Casimir bounds for a Heisenberg magnet in a field on the infinite body-centred cubic lattice

Site i has spin sᵢ and spin vector Sᵢ (ħ = 1), for which its name also stands. Letters name the sites of a cell, subscripts give the cell's coordinates, and H is the sum of h over all translations. Enclose the ground-state energy per cell, e₀, for
  (a) h = a₀₀₀·b₀₀₀ + a₁₀₀·b₀₀₀ + a₀₁₀·b₀₀₀ + a₀₀₁·b₀₀₀ + a₁₁₀·b₀₀₀ + a₁₀₁·b₀₀₀ + a₀₁₁·b₀₀₀ + a₁₁₁·b₀₀₀ − 8(a₀₀₀ᶻ + b₀₀₀ᶻ), with all spins 1
  (b) h = a₀₀₀·b₀₀₀ + a₁₀₀·b₀₀₀ + a₀₁₀·b₀₀₀ + a₀₀₁·b₀₀₀ + a₁₁₀·b₀₀₀ + a₁₀₁·b₀₀₀ + a₀₁₁·b₀₀₀ + a₁₁₁·b₀₀₀ − 13(a₀₀₀ᶻ + b₀₀₀ᶻ), with all spins 3/2

Bounds are rounded outwards (lower ones down, upper ones up). Percentages come from the rounded numbers as printed.

(a) Giving each term its own lowest eigenvalue, e₀ ≥ −32. Larger blocks can do better, and the addition of angular momenta solves some of them. Translates of a term count as the same term.

Two groups of sites whose spins add up to p and q have, at total spin S, a scalar product of at least [S(S+1) − p(p+1) − q(q+1)]/2. When a block's field μ equals one of its allowed values of S, S(S+1)/2 − μS is least there. Allowing single bonds to take shares of the field, write h as the sum of the left sides in
  a₁₁₁·b₀₀₀ − (b₀₀₀ + a₁₁₁)ᶻ ≥ (2 − 2·2)/2 − 1 = −2
  a₀₁₁·b₀₀₀ − (b₀₀₀ + a₀₁₁)ᶻ ≥ −2
  a₁₀₁·b₀₀₀ − (b₀₀₀ + a₁₀₁)ᶻ ≥ −2
  a₀₀₁·b₀₀₀ − (b₀₀₀ + a₀₀₁)ᶻ ≥ −2
  a₁₁₀·b₀₀₀ − (b₀₀₀ + a₁₁₀)ᶻ ≥ −2
  a₀₁₀·b₀₀₀ − (b₀₀₀ + a₀₁₀)ᶻ ≥ −2
  a₁₀₀·b₀₀₀ − (b₀₀₀ + a₁₀₀)ᶻ ≥ −2
  a₀₀₀·b₀₀₀ − (a₀₀₀ + b₀₀₀)ᶻ ≥ −2
The shared terms add up: −1 − 1 − 1 − 1 − 1 − 1 − 1 − 1 = −8 for a₀₀₀ᶻ, b₀₀₀ᶻ. So e₀ ≥ −16. Allowing stars (a site with some of its neighbours) gains nothing.

Allowing bipartite blocks (two groups with every bond between them), write h as the sum of the left sides in
  (a₀₁₁ + a₁₁₁)·(b₀₀₀ + b₀₀₁) − 2(b₀₀₀ + b₀₀₁ + a₀₁₁ + a₁₁₁)ᶻ ≥ (6 − 2·6)/2 − 4 = −7
  (a₀₀₁ + a₁₀₁)·(b₀₀₀ + b₀₀₁) − 2(b₀₀₀ + a₀₀₁ + b₀₀₁ + a₁₀₁)ᶻ ≥ −7
Here −1·4 − 1·4 = −8 for a₀₀₀ᶻ, b₀₀₀ᶻ. So e₀ ≥ −14.

For an upper bound, take coherent spins in a plane that contains the field, with sites a to b at 300°, 60° from the field in every cell. Each bond gives its coupling times sᵢsⱼ times a cosine, and each site its field term with sᵢ times a cosine. Leaving out any zeros, ⟨h⟩ = −1/2 − 1/2 − 1/2 − 1/2 − 1/2 − 1/2 − 1/2 − 1/2 − 8·(1/2) − 8·(1/2) = −12.

Hence −14 ≤ e₀ ≤ −12, a gap of 17% of the trial energy's depth below the spectrum's mean (at 0).

(b) Term by term, e₀ ≥ −69.

Allowing single bonds to take shares of the field, write h as the sum of the left sides in
  a₁₁₁·b₀₀₀ − 2(b₀₀₀ + a₁₁₁)ᶻ ≥ (6 − 2·(15/4))/2 − 4 = −19/4
  a₀₁₁·b₀₀₀ − (b₀₀₀ + a₀₁₁)ᶻ ≥ (2 − 2·(15/4))/2 − 1 = −15/4
  a₁₀₁·b₀₀₀ − 2(b₀₀₀ + a₁₀₁)ᶻ ≥ −19/4
  a₀₀₁·b₀₀₀ − (b₀₀₀ + a₀₀₁)ᶻ ≥ −15/4
  a₁₁₀·b₀₀₀ − 2(b₀₀₀ + a₁₁₀)ᶻ ≥ −19/4
  a₀₁₀·b₀₀₀ − 2(b₀₀₀ + a₀₁₀)ᶻ ≥ −19/4
  a₁₀₀·b₀₀₀ − 2(b₀₀₀ + a₁₀₀)ᶻ ≥ −19/4
  a₀₀₀·b₀₀₀ − (a₀₀₀ + b₀₀₀)ᶻ ≥ −15/4
Here −1·2 − 1 − 1·2 − 1 − 1·2 − 1·2 − 1·2 − 1 = −13 for a₀₀₀ᶻ, b₀₀₀ᶻ. So e₀ ≥ −35.

If the spins of two groups of sites add up to p ≥ q, the scalar product of their spin vectors is at least −q(p + 1). Allowing stars, write h as the sum of the left sides in
  (13/16)[a₁₁₁·b₀₀₀ − 2(b₀₀₀ + a₁₁₁)ᶻ] ≥ (13/16)[(6 − 2·(15/4))/2 − 4] = −247/64
  (13/16)[a₀₁₁·b₀₀₀ − 2(b₀₀₀ + a₀₁₁)ᶻ] ≥ −247/64
  (13/16)[a₁₀₁·b₀₀₀ − 2(b₀₀₀ + a₁₀₁)ᶻ] ≥ −247/64
  (13/16)[a₀₀₁·b₀₀₀ − 2(b₀₀₀ + a₀₀₁)ᶻ] ≥ −247/64
  (13/16)[a₁₁₀·b₀₀₀ − 2(b₀₀₀ + a₁₁₀)ᶻ] ≥ −247/64
  (13/16)[a₀₁₀·b₀₀₀ − 2(b₀₀₀ + a₀₁₀)ᶻ] ≥ −247/64
  (13/16)[a₁₀₀·b₀₀₀ − 2(b₀₀₀ + a₁₀₀)ᶻ] ≥ −247/64
  (13/16)[a₀₀₀·b₀₀₀ − 2(a₀₀₀ + b₀₀₀)ᶻ] ≥ −247/64
  (3/16)a₁₁₁·(b₀₀₀ + b₁₀₀ + b₀₁₀ + b₁₁₀ + b₀₀₁ + b₁₀₁ + b₀₁₁ + b₁₁₁) ≥ −(3/16)·(3/2)·13 = −117/32
Here 13/16 + 3/16 = 1 for a₁₁₁·b₀₀₀, a₀₁₁·b₀₀₀, a₁₀₁·b₀₀₀, a₀₀₁·b₀₀₀, a₁₁₀·b₀₀₀, a₀₁₀·b₀₀₀, a₁₀₀·b₀₀₀, a₀₀₀·b₀₀₀; −(13/16)·2 − (13/16)·2 − (13/16)·2 − (13/16)·2 − (13/16)·2 − (13/16)·2 − (13/16)·2 − (13/16)·2 = −13 for a₀₀₀ᶻ, b₀₀₀ᶻ. So e₀ ≥ −1105/32 ≥ −34.5313.

Allowing bipartite blocks, write h as the sum of the left sides in
  (1/2)[(a₀₁₁ + a₁₁₁)·(b₀₀₀ + b₀₁₁) − 3(b₀₀₀ + a₀₁₁ + b₀₁₁ + a₁₁₁)ᶻ] ≥ (1/2)[(12 − 2·12)/2 − 9] = −15/2
  (1/2)[(a₁₀₁ + a₁₁₁)·(b₀₀₀ + b₀₀₁) − 3(b₀₀₀ + b₀₀₁ + a₁₀₁ + a₁₁₁)ᶻ] ≥ −15/2
  (1/2)[(a₀₁₁ + a₁₁₁)·(b₀₁₀ + b₀₀₁) − 3(b₀₁₀ + b₀₀₁ + a₀₁₁ + a₁₁₁)ᶻ] ≥ −15/2
  (1/2)[(a₀₀₁ + a₀₁₁)·(b₀₀₀ + b₀₀₁) − 4(b₀₀₀ + a₀₀₁ + b₀₀₁ + a₀₁₁)ᶻ] ≥ (1/2)[(20 − 2·12)/2 − 16] = −9
Here 1/2 + 1/2 = 1 for a₀₁₁·b₀₀₀, a₀₀₀·b₀₀₀, a₁₁₁·b₀₀₀, a₁₀₀·b₀₀₀, a₁₀₁·b₀₀₀, a₁₁₀·b₀₀₀, a₀₀₁·b₀₀₀, a₀₁₀·b₀₀₀; −(1/2)·6 − (1/2)·6 − (1/2)·6 − (1/2)·8 = −13 for a₀₀₀ᶻ, b₀₀₀ᶻ. So e₀ ≥ −63/2 = −31.5.

For an upper bound, take coherent spins in a plane that contains the field, with sites a to b at 300°, 60° from the field in every cell. Then ⟨h⟩ = (9/4)·(−1/2) + (9/4)·(−1/2) + (9/4)·(−1/2) + (9/4)·(−1/2) + (9/4)·(−1/2) + (9/4)·(−1/2) + (9/4)·(−1/2) + (9/4)·(−1/2) − (39/2)·(1/2) − (39/2)·(1/2) = −57/2 = −28.5.

Hence −31.5 ≤ e₀ ≤ −28.5, a gap of 11% of the trial energy's depth below the spectrum's mean (at 0).